Cutting a C₂₁H₁₅ cation with four hexagons into fragments: lower bounds in the Hubbard model

The neutral parent is C₂₁H₁₅, with the SMILES C=Cc1cc2c3c(cccc3c1-c1ccccc1)[CH]C=C2. Its 21 carbons, numbered in that order, have one π orbital each, and the 24 bonds are 1–2–…–18, 19–20–21, 3–12, 5–21, 6–11, 7–19 and 13–18. The Hamiltonian is H = −t Σ hᵢⱼ + U Σ nᵢ↑nᵢ↓, where hᵢⱼ = Σσ (c†ᵢσ cⱼσ + h.c.) hops along a bond. Here t = 1 and U = 2, so energies are in units of t.

We bound E₀, the lowest energy of this finite lattice model with 20 π electrons, using interacting pieces of at most six atoms.

Bounds are rounded outwards (lower ones down, upper ones up, after a tiny safety margin that can shift even round values), unless marked “about”. Gaps and percentages come from the printed numbers.

From above, the best determinant found gives −19.142 and a matrix-product state of bond dimension 300 gives E₀ ≤ −20.489, with a hopping energy of −27.3. For a lower bound, put xᵢ = nᵢ − 1 and qᵢ = xᵢ²/2. Since Σxᵢ = −1, the on-site terms equal 2Σqᵢ − 1, and any multiple μ(Σxᵢ + 1) can be subtracted. If H is cut into pieces, E₀ is at least the sum of their lowest eigenvalues, each taken over all electron numbers N and spins S (Anderson's bound).

Start with the bonds. Each term is shared equally among those of the 24 pieces that contain it. Here μ = −2.4, which leaves a constant of 1.4. Like pieces share a row.

piece | how many | N, S | energy ≥
−h₁₂ + 2q₁ + q₂ + 2.4x₁ + 1.2x₂ | 1 | 1, 1/2 | −2.110
−h₂₃ + q₂ + (2/3)q₃ + 1.2x₂ + 0.8x₃ | 9 | 2, 0 | −1.653
−h₃,₁₂ + (2/3)(q₃ + q₁₂) + 0.8(x₃ + x₁₂) | 6 | 2, 0 | −1.695
−h₈₉ + q₈ + q₉ + 1.2(x₈ + x₉) | 8 | 1, 1/2 | −1.701

So E₀ ≥ 1.4 − 2.110 − 9×1.653 − 6×1.695 − 8×1.701 = −39.365. The pieces' ground states disagree: ⟨q₈⟩ is 0.206 in {7, 8} but 0.250 in {8, 9} (the symmetry-averaged trial state has 0.188). Moving a little of a term to the piece where it contributes the higher energy raises the sum.

The next table tunes the shares, then adds a free-electron piece that spans the whole graph (its minimum is −Σ|one-electron levels|), and then lets overlapping pieces trade terms Sᵢ·Sⱼ, xᵢxⱼ and longer hops that cancel in the sum. Each entry has its own tuned μ. A piece that lies inside a larger one is dropped. A linking piece is a bond that those rings miss, with its neighbours if that makes at most six.

pieces | how many | atoms in each | equal | tuned | free piece | trades | gap/hopping energy | seconds
bonds | 24 | 2 | −38.24 | −38.02 | −26.33 | −26.33 | 21% | 4.4
stars (an atom and its neighbours) | 20 | 3–4 | −24.67 | −23.15 | −23.00 | −22.72 | 8.2% | 8.9
connected triples | 34 | 3 | −27.12 | −26.02 | −23.84 | −23.54 | 11% | 12
hexagons with linking pieces | 6 | 5–6 | −23.44 | −22.92 | −22.16 | −21.82 | 4.9% | 25
connected sets of four | 57 | 4 | −27.54 | −22.81 | −22.69 | −22.00 | 5.5% | 92
bonds with all their neighbours | 23 | 4–6 | −24.93 | −22.57 | −22.46 | −21.46 | 3.6% | 74

For the bonds with all their neighbours, the three steps remove 53%, 2% and 23% of the equal shares' gap. Without the free piece, the tuned bonds do worse than simply dropping U, which gives about −28.70.

Here is a whole certificate on the hexagons with linking pieces, with the shares from the column “free piece” rounded. Here μ = −0.6, which leaves a constant of −0.4. A piece's slack is its mean in the trial state less its bound.

piece | copies | N, S | energy ≥ | slack
−h₁₂ − 0.8h₂₃ − 0.4h₃₄ − 0.3h₃,₁₂ + 2(q₁ + q₂) + 1.5q₃ + 0.6q₄ + 0.3q₁₂ + 0.6(x₁ + x₂) + 0.3x₃ + 0.1x₄ | 1 | 5, 1/2 | −2.185 | 0.153
−0.3h₃₄ − 0.1(h₃,₁₂ + h₆,₁₁ + h₁₁,₁₂) − 0.4h₄₅ − 0.2h₅₆ + 0.4(q₃ + q₆) + 1.4q₄ + 0.9q₅ + 0.3(q₁₁ + q₁₂) + 0.2(x₃ + x₅) + 0.4x₄ + 0.1(x₆ + x₁₁ + x₁₂) | 1 | 6, 0 | −0.903 | 0.261
−0.2(h₃,₁₂ + h₁₁,₁₂) − 0.5h₁₂,₁₃ − 0.3(h₁₃,₁₄ + h₁₃,₁₈) + 0.1q₃ + 0.3q₁₁ + 1.4(q₁₂ + q₁₃) + 0.4x₁₂ + 0.1x₁₃ | 1 | tie, 5 to 7 electrons | −1.135 | 0.218
−0.2(h₅₆ + h₆₇) − 0.5(h₅,₂₁ + h₇,₁₉) − 0.9(h₁₉,₂₀ + h₂₀,₂₁) + 1.1q₅ + 0.7q₆ + q₇ + 2(q₁₉ + q₂₀ + q₂₁) + 0.3(x₅ + x₇) + 0.2x₆ + 0.6(x₁₉ + x₂₀ + x₂₁) | 1 | 6, 0 | −2.530 | 0.281
−0.2h₆₇ − 0.3h₆,₁₁ − 0.5h₇₈ − (h₈₉ + h₉,₁₀) − 0.6h₁₀,₁₁ + 0.9q₆ + q₇ + 2(q₈ + q₉ + q₁₀) + 1.4q₁₁ + 0.3(x₆ + x₇) + 0.6(x₈ + x₉ + x₁₀) + 0.4x₁₁ | 1 | 6, 0 | −2.934 | 0.302
−0.5(h₁₃,₁₄ + h₁₃,₁₈) − (h₁₄,₁₅ + h₁₅,₁₆ + h₁₆,₁₇ + h₁₇,₁₈) + 0.6q₁₃ + 2(q₁₄ + q₁₅ + q₁₆ + q₁₇ + q₁₈) + 0.5x₁₃ + 0.6(x₁₄ + x₁₅ + x₁₆ + x₁₇ + x₁₈) | 1 | 6, 0 | −4.432 | 0.092
−0.2(h₂₃ + h₁₃,₁₄ + h₁₃,₁₈) − 0.3h₃₄ − 0.4(h₃,₁₂ + h₁₀,₁₁) − 0.6(h₄₅ + h₅₆ + h₆₇ + h₆,₁₁) − 0.5(h₅,₂₁ + h₇₈ + h₇,₁₉ + h₁₂,₁₃) − 0.7h₁₁,₁₂ − 0.1(h₁₉,₂₀ + h₂₀,₂₁) + 0.1(x₃ + x₄ + x₅ + x₁₁ + x₁₂) | 1 | free | −7.743 | 0.466

So E₀ ≥ −0.4 − 2.185 − 0.903 − 1.135 − 2.530 − 2.934 − 4.432 − 7.743 = −22.262. The slacks add up to 1.773, which is this certificate's gap, and 26% of that lies in the free piece. The best entry in the table of all the cuts gives −21.46 ≤ E₀ ≤ −20.489.